The order of levels in a quadratic potential with a 1/r³ core in two dimensions

(a) A particle in two dimensions has H = −∇² + V with V = 2r² + 1/(2r³) (ħ²/2m = 1). Let E(n, ℓ) be the level with n radial nodes and angular momentum ℓ ≥ 0. Place E(1, 0) among the nodeless levels E(0, ℓ).
(b) As in (a), with V = 2r² + 1/r³.

Bounds are rounded outwards (lower ones down, upper ones up). Percentages come from the rounded numbers as printed.

(a) Sector ℓ = 0. Here ∇²ψ = ψ″ + ψ′/r, with weight r. The isotonic potential V₀ = 49r²/25 + 361/(400r²) has levels eₙ = (7/5)(4n + 39/10). Since
  r³(V − V₀ + 1/2) = r⁵/25 + r³/2 − 361r/400 + 1/2 = (r − 3/4)²(r³/25 + 3r²/50 + 227r/400 + 327/400) + 29r/6400 + 257/6400 ≥ 0
min–max gives E(1, 0) ≥ 553/50 − 1/2 = 264/25.

Take φ = r⁴ e^(−4r) and the orthogonal χ = (r − 5/4)φ. Matrix elements are taken as (g, Hh) = ∫(g′h′ + Vgh). Averaging over the normalized φ², ⟨rⁿ⁺¹⟩/⟨rⁿ⟩ = (n + 10)/8, so ⟨1/r³⟩ = 64/63, ⟨1/r²⟩ = 8/9, ⟨1/r⟩ = 8/9, ⟨r⟩ = 5/4, ⟨r²⟩ = 55/32, ⟨r³⟩ = 165/64 and ⟨r⁴⟩ = 2145/512. Then
  (φ, Hφ) = ⟨2r² + 16 − 32/r + 16/r² + 1/(2r³)⟩ = 55/16 + 16 − 256/9 + 128/9 + 32/63 = 641/112
  (φ, Hχ) = ⟨2r³ − 5r²/2 + 16r − 56 + 60/r − 39/(2r²) − 5/(8r³)⟩ = 165/32 − 275/64 + 20 − 56 + 160/3 − 52/3 − 40/63 = 905/4032
  (χ, Hχ) = ⟨2r⁴ − 5r³ + 153r²/8 − 80r + 140 − 199/(2r) + 95/(4r²) + 25/(32r³)⟩ = 2145/256 − 825/64 + 8415/256 − 100 + 140 − 796/9 + 190/9 + 50/63 = 7337/4032
  ‖χ‖² = ⟨r² − 5r/2 + 25/16⟩ = 55/32 − 25/8 + 25/16 = 5/32
The Ritz values solve (E − 641/112)(E − 7337/630) = 163805/508032, so E(0, 0) ≤ 87541/10080 − √((29851/10080)² + 163805/508032) < 5.67 and E(1, 0) ≤ 87541/10080 + √((29851/10080)² + 163805/508032) < 11.70.

Sector ℓ = 2, where ψ = r²f(r) times a harmonic and the weight is r⁵. Take f = φ = r^(5/2) e^(−4r), so that f′/φ = 5/(2r) − 4. Averaging over the normalized φ², ⟨rⁿ⁺¹⟩/⟨rⁿ⟩ = (n + 11)/8, so ⟨1/r³⟩ = 32/45, ⟨1/r²⟩ = 32/45, ⟨1/r⟩ = 4/5 and ⟨r²⟩ = 33/16. Then
  kinetic = ⟨16 − 20/r + 25/(4r²)⟩ = 16 − 16 + 40/9 = 40/9
  potential = ⟨2r² + 1/(2r³)⟩ = 33/8 + 16/45 = 1613/360
and E(0, 2) ≤ 40/9 + 1613/360 = 357/40 < 8.93.

Sector ℓ = 4, where ψ = r⁴f(r) times a harmonic and the weight is r⁹. Here H ≥ inf U with U = V + div W − W² and div W = W′ + 9W/r. For W = 7r/5,
  div W = 14 and W² = 49r²/25
  U = r²/25 + 14 + 1/(2r³)
  r³(U − 71/5) = r⁵/25 − r³/5 + 1/2 = r(r − 5/3)²(r²/25 + 2r/15 + 2/15) + (2/27)(r − 5/2)² + 1/27 ≥ 0
so E(0, 4) ≥ 71/5 = 14.2.

So E(0, 2) < E(1, 0) < E(0, 4), with 10.56 ≤ E(1, 0) ≤ 11.70, a width of 19% of its numerical height above E(0, 0). These bounds don't place E(0, 3). Numerically (uncertified), E(1, 0) ≈ 11.368, E(0, 0) ≈ 5.437, E(0, 2) ≈ 8.824, E(0, 3) ≈ 11.495 and E(0, 4) ≈ 14.257.

(b) Sector ℓ = 0. Here ∇²ψ = ψ″ + ψ′/r, with weight r. The isotonic potential V₀ = 49r²/25 + 36/(25r²) has levels eₙ = (7/5)(4n + 22/5). Since
  r³(V − V₀ + 21/50) = r⁵/25 + 21r³/50 − 36r/25 + 1 = (r − 1)²(r³/25 + 2r²/25 + 27r/50 + 1) + r/50 ≥ 0
min–max gives E(1, 0) ≥ 294/25 − 21/50 = 567/50.

Take φ = r^(9/2) e^(−4r) and the orthogonal χ = (r − 11/8)φ. Averaging over the normalized φ², ⟨rⁿ⁺¹⟩/⟨rⁿ⟩ = (n + 11)/8, so ⟨1/r³⟩ = 32/45, ⟨1/r²⟩ = 32/45, ⟨1/r⟩ = 4/5, ⟨r⟩ = 11/8, ⟨r²⟩ = 33/16, ⟨r³⟩ = 429/128 and ⟨r⁴⟩ = 3003/512. Then
  (φ, Hφ) = ⟨2r² + 16 − 36/r + 81/(4r²) + 1/r³⟩ = 33/8 + 16 − 144/5 + 72/5 + 32/45 = 2317/360
  (φ, Hχ) = ⟨2r³ − 11r²/4 + 16r − 62 + 297/(4r) − 859/(32r²) − 11/(8r³)⟩ = 429/64 − 363/64 + 22 − 62 + 297/5 − 859/45 − 44/45 = 35/96
  (χ, Hχ) = ⟨2r⁴ − 11r³/2 + 633r²/32 − 88r + 341/2 − 1081/(8r) + 9097/(256r²) + 121/(64r³)⟩ = 3003/256 − 4719/256 + 20889/512 − 121 + 341/2 − 1081/10 + 9097/360 + 121/90 = 9721/4608
  ‖χ‖² = ⟨r² − 11r/4 + 121/64⟩ = 33/16 − 121/32 + 121/64 = 11/64
The Ritz values solve (E − 2317/360)(E − 9721/792) = 1225/1584, so E(0, 0) ≤ 18523/1980 − √((3853/1320)² + 1225/1584) < 6.31 and E(1, 0) ≤ 18523/1980 + √((3853/1320)² + 1225/1584) < 12.41.

Sector ℓ = 2, where ψ = r²f(r) times a harmonic and the weight is r⁵. Take f = φ = r³ e^(−4r), so that f′/φ = 3/r − 4. Averaging over the normalized φ², ⟨rⁿ⁺¹⟩/⟨rⁿ⟩ = (n + 12)/8, so ⟨1/r³⟩ = 256/495, ⟨1/r²⟩ = 32/55, ⟨1/r⟩ = 8/11 and ⟨r²⟩ = 39/16. Then
  kinetic = ⟨16 − 24/r + 9/r²⟩ = 16 − 192/11 + 288/55 = 208/55
  potential = ⟨2r² + 1/r³⟩ = 39/8 + 256/495 = 21353/3960
and E(0, 2) ≤ 208/55 + 21353/3960 = 36329/3960 < 9.18.

Sector ℓ = 4, where ψ = r⁴f(r) times a harmonic and the weight is r⁹. Here H ≥ inf U with U = V + div W − W² and div W = W′ + 9W/r. For W = 7r/5,
  div W = 14 and W² = 49r²/25
  U = r²/25 + 14 + 1/r³
  r³(U − 357/25) = r⁵/25 − 7r³/25 + 1 = r(r − 2)²(r²/25 + 4r/25 + 1/5) + (4/25)(r − 5/2)² ≥ 0
so E(0, 4) ≥ 357/25 = 14.28.

So E(0, 2) < E(1, 0) < E(0, 4), with 11.34 ≤ E(1, 0) ≤ 12.41, a width of 18% of its numerical height above E(0, 0). These bounds don't place E(0, 3). Numerically (uncertified), E(1, 0) ≈ 12.129, E(0, 0) ≈ 6.154, E(0, 2) ≈ 9.117, E(0, 3) ≈ 11.666 and E(0, 4) ≈ 14.369.